The transverse-field Ising model on a polyhedron of 16 triangles and 4 quadrilaterals, at Γ = 1

With Pauli matrices on 14 sites, H = C − Γ Σ Xᵢ and C = Σ J ZᵢZⱼ over 32 bonds:
J = 1 on the path 1–2–…–14, 1–3, 1–4, 2–4, 2–7, 2–10, 3–6, 3–12, 4–6, 4–7, 5–7, 6–14, 8–10, 8–11, 8–14, 9–11, 10–12, 11–13, 11–14, 12–14
Bound the lowest energy E₀.

Bounds are rounded outwards (lower ones down, upper ones up), and the values g(b) are rounded down before they are summed. Errors come from the printed bounds.

C is least, −16, in 8 configurations, such as {2,4,6,8,11,12} down, which frustrates 1–3, 2–4, 4–6, 5–7, 8–11, 9–10, 11–12, 13–14. So −16 − 14×1 = −30 ≤ E₀ ≤ −16. Give each site half of its bonds' energy, of size at most ½Σ|J|. Xᵢ anticommutes with that, so E₀ ≥ −4×√(1² + 1.5²) − 8×√(1² + 2.5²) − 2×√(1² + 3²) ≥ −35.077. That ignores frustration. Sharing out only 0.25C, and bounding the rest by C's minimum, E₀ ≥ −0.75×16 − 4×√(1² + 0.375²) − 8×√(1² + 0.625²) − 2×√(1² + 0.75²) ≥ −28.206.

No off-diagonal element is positive, so E₀ ≥ min Hψ/ψ over configurations, for any ψ > 0 (Barta). Take ψ = r^(C/2) with r = 0.748. If flipping site i raises C by 2bᵢ, then Hψ/ψ = Σ g(bᵢ) with g(b) = −b/2 − 0.748ᵇ, which is at least −3.176 at b = 6, −2.735 at 5, −2.314 at 4, −1.919 at 3, −1.56 at 2, −1.248 at 1, −1 at 0, −0.837 at −1, −0.788 at −2, −0.89 at −3, −1.195 at −4, −1.771 at −5, −2.71 at −6. The worst configuration at 7 of the 23 values of C:
C | configurations | down spins of the worst | Hψ/ψ
−16 | 8 | {2,4,6,8,11,12} | 8g(3) + 2g(2) + 4g(1) ≥ −23.464
−14 | 32 | {2,4,6,8,9,12} | g(5) + 6g(3) + g(2) + 4g(1) + g(0) + g(−1) ≥ −22.638
−12 | 88 | {2,4,6,8,12} | 2g(5) + 4g(3) + g(2) + 4g(1) + 2g(−1) + g(−2) ≥ −22.16
−2 | 2608 | {2,4,6,8} | g(5) + 3g(3) + g(2) + 3g(1) + 3g(−1) + g(−3) + g(−4) + g(−5) ≥ −20.163
6 | 1008 | {2,5,8} | 2g(5) + g(3) + g(1) + 3g(−1) + g(−2) + 4g(−3) + g(−4) + g(−5) ≥ −18.462
14 | 144 | {2,4} | g(4) + g(3) + g(1) + 3g(−1) + 4g(−3) + 3g(−5) + g(−6) ≥ −19.575
32 | 2 | {} | 4g(−3) + 8g(−5) + 2g(−6) ≥ −23.148
The other 16 values of C give at least −21.334, so Barta's bound is E₀ ≥ −23.464.

The eigenvector certifies −20.48983 ≤ E₀ ≤ −20.48982. It has mean X ≈ 0.59, and weight ≈ 0.22 on the 8 minima of C. Optimized Barta and Rayleigh bounds, with sizes counted after symmetry, and errors from that upper end relative to the 4.48982 that it gains below −16:
  log ψ ∝ C (1 parameter): −23.443 (66%) and −19.759 (16%)
  a weight per bond (6 parameters): −22.125 (36%) and −20.237 (5.6%)
  + ZᵢZⱼ at distance 2 (12 parameters, 0.2 s): −20.981 (11%) and −20.419 (1.6%)
  + all ZᵢZⱼ (17 parameters, 0.1 s): −20.903 (9.2%) and −20.435 (1.2%)
  + any function of each bᵢ (25 parameters, 0.4 s): −20.647 (3.5%) and −20.455 (0.78%)
Minimizing ⟨H⟩ subject only to ⟨O†O⟩ ≥ 0 needs no enumeration. It gives −21.023 (12%; 54 moments) with O spanned by 1 and single Paulis, −21.023 (12%; 159 moments) with bond ZZ too and −20.536 (1.0%; 1305 moments, 3 s) with all bond strings.

The two simple lower bounds at other fields, each retuned, with wC shared out among the sites and the rest bounded by C's minimum:
Γ | w | anticommutation ≥ | r | Barta ≥ | E₀ ≤
0.25 | 0.05 | −19.07 | 0.58 | −17.14 | −16.27
3 | 0.75 | −52.62 | 0.8728 | −47.01 | −44.18
10 | 1 | −143.80 | 0.954 | −141.84 | −140.73